Ground-state bootstrap of a double well coupled to three harmonic modes

On the whole of ℝ⁴, with ħ = 1, H = ½(p_x² + p_y² + p_z² + p_w²) + V and
  V = (x² − 1)² + 0.5(y − x²/4)² + (z − y)² + 2(w − x²/4)².
Bound the ground energy E₀ on both sides.

Bounds, including derived ones, are rounded outwards (lower ones down, upper ones up). Widths and growth factors come from the printed numbers, and keep two significant digits.

Expanded, V = 1.15625x⁴ − 0.25x²y − x²w − 2x² + 1.5y² − 2yz + z² + 2w² + 1. The ground state is invariant under x → −x. The partial derivatives of V are
  V_x = 4.625x³ − 0.5xy − 2xw − 4x
  V_y = −0.25x² + 3y − 2z
  V_z = −2y + 2z
  V_w = −x² + 4w
Stationarity, ⟨[H, O]⟩ = 0, gives
  O = xp_x: ⟨p_x²⟩ = 4.625⟨x⁴⟩ − 0.5⟨x²y⟩ − 2⟨x²w⟩ − 4⟨x²⟩
  O = yp_y: ⟨p_y²⟩ = −0.25⟨x²y⟩ + 3⟨y²⟩ − 2⟨yz⟩
  O = zp_z: ⟨p_z²⟩ = −2⟨yz⟩ + 2⟨z²⟩
  O = wp_w: ⟨p_w²⟩ = −⟨x²w⟩ + 4⟨w²⟩
  O = p_y: −0.25⟨x²⟩ + 3⟨y⟩ − 2⟨z⟩ = 0
  O = p_z: −2⟨y⟩ + 2⟨z⟩ = 0
So E₀ = ⟨ε⟩, with ε = 3.46875x⁴ − 0.625x²y − 2.5x²w − 4x² + 3y² − 4yz + 2z² + 4w² + 1.

Every state has ⟨O†O⟩ ≥ 0, and the ground state also has ⟨O†[H, O]⟩ ≥ 0, as O cannot lower its energy. For O = ∂_x + W, with a polynomial W, these are ⟨P⟩ ≥ 0 and ⟨N⟩ ≥ 0, where
  P = xV_x + W² − W_x, N = ½V_xx − 2WV_x + 0.5|∇W|², and likewise in the other variables.

From below:
  O = ∂_x + 0.5x: P₁ = 4.625x⁴ − 0.5x²y − 2x²w − 3.75x² − 0.5
  O = ∂_y + 1.5y − 0.7z − 0.2x²: P₂ = 0.04x⁴ − 0.85x²y + 0.28x²z + 5.25y² − 4.1yz + 0.49z² − 1.5
  O = ∂_z − 0.7y + 1.2z − 0.1x²: P₃ = 0.01x⁴ + 0.14x²y − 0.24x²z + 0.49y² − 3.68yz + 3.44z² − 1.2
  O = ∂_w + 2w − 0.5x²: P₄ = 0.25x⁴ − 3x²w + 8w² − 2
  ε − 0.5P₁ − 0.5P₂ − 0.5P₃ − 0.5P₄ = 1.00625x⁴ − 0.02x²y − 0.02x²z − 2.125x² + 0.13y² − 0.11yz + 0.035z² + 3.6
This equals 2.43 + vᵀGv, where the positive pivots of G's Gaussian elimination show that it is a sum of squares:
  v = (z, y, x², 1), G = [0.035, −0.055, −0.01, 0; −0.055, 0.13, −0.01, 0; −0.01, −0.01, 1.00625, −1.0625; 0, 0, −1.0625, 1.17], pivots ≈ 0.035, 0.044, 0.99, 0.028
Hence E₀ ≥ 2.43.

Give weight 1 to x and weight 2 to y, z, w and each momentum. Both conditions, for all O up to a total weight, and stationarity, for products of two such O, form a semidefinite program in the moments. Its least and greatest ⟨H⟩ bound E₀, and its duals are checked exactly. The width between the bounds is relative to the zero-point energy, E₀ − min V ≈ 3.31.

constraints | free moments | lower | upper | width | seconds
⟨V⟩ with position moments only | 14 | 0 | none | — | 0.01
weight 2, without ⟨O†[H, O]⟩ ≥ 0 | 8 | 2.52 | none | — | 0.02
weight 2 (10 operators) | 8 | 2.52 | 3.57 | 0.32 | 0.04
weight 3 (18 operators) | 24 | 3.270 | 3.53 | 0.079 | 0.07
weight 4 (54 operators) | 62 | 3.3056963 | 3.305747 | 1.5×10⁻⁵ | 1
weight 5 (90 operators) | 172 | 3.30569881 | 3.30569892 | 3.3×10⁻⁸ | 9

Trial states give E₀ ≤ 3.51 (Hartree product) and E₀ ≤ 3.305729 (20 oscillator states a variable). The bootstrap's upper bound passes the first at weight 4.

With constraints left out at weight 4, each bound's distance from the opposite end of the best interval, [3.30569881, 3.30569892], grows by the factor in brackets:

restriction | lower | upper
momenta appear in no product | 3.263 (×16000) | 3.57 (×5500)
no O above weight 2 mixes variables | 3.289 (×6400) | 3.44 (×2800)
⟨O†O⟩ only without momenta | 2.71 (×2.3×10⁵) | 3.381 (×1600)
⟨O†O⟩ only to weight 3 | 3.30519 (×190) | 3.3134 (×160)
no O of weight 4 acts on x | 3.273 (×12000) | 3.53 (×4700)

The same constraints bound other means. The further columns are uncertified.

mean of | certified at weight 4 | a loose optimum at weight 2, without ⟨O†[H, O]⟩ ≥ 0 | Hartree product state
y | [0.13961, 0.13963] | 0.26 | 0.14
z | [0.13961, 0.13963] | 0.26 | 0.14
w | [0.13961, 0.13963] | 0.26 | 0.14
x² | [0.55846, 0.55849] | 1.06 | 0.54
y² | [0.45394, 0.45395] | 0.50 | 0.31
z² | [0.57971, 0.57973] | 0.63 | 0.37
w² | [0.27630, 0.27631] | 0.32 | 0.27
x²y² | [0.26045, 0.26047] | not fixed | 0.17
zw | [0.02296, 0.02297] | 0.070 | 0.018

The covariance of x² and y² is in [0.006923, 0.006963], so they are correlated. O = x + 0.06xy + 0.04xz + 0.11xw − 0.13x³ has zero mean, ⟨O[H, O]⟩ ≤ 0.3634 and ⟨O²⟩ ≥ 0.442, so E₁ − E₀ ≤ 0.823 (diagonalization gives 0.657). The variance of y is at least 0.434, so the dipole sum rule makes its polarizability at least 4 × 0.434² ≥ 0.753.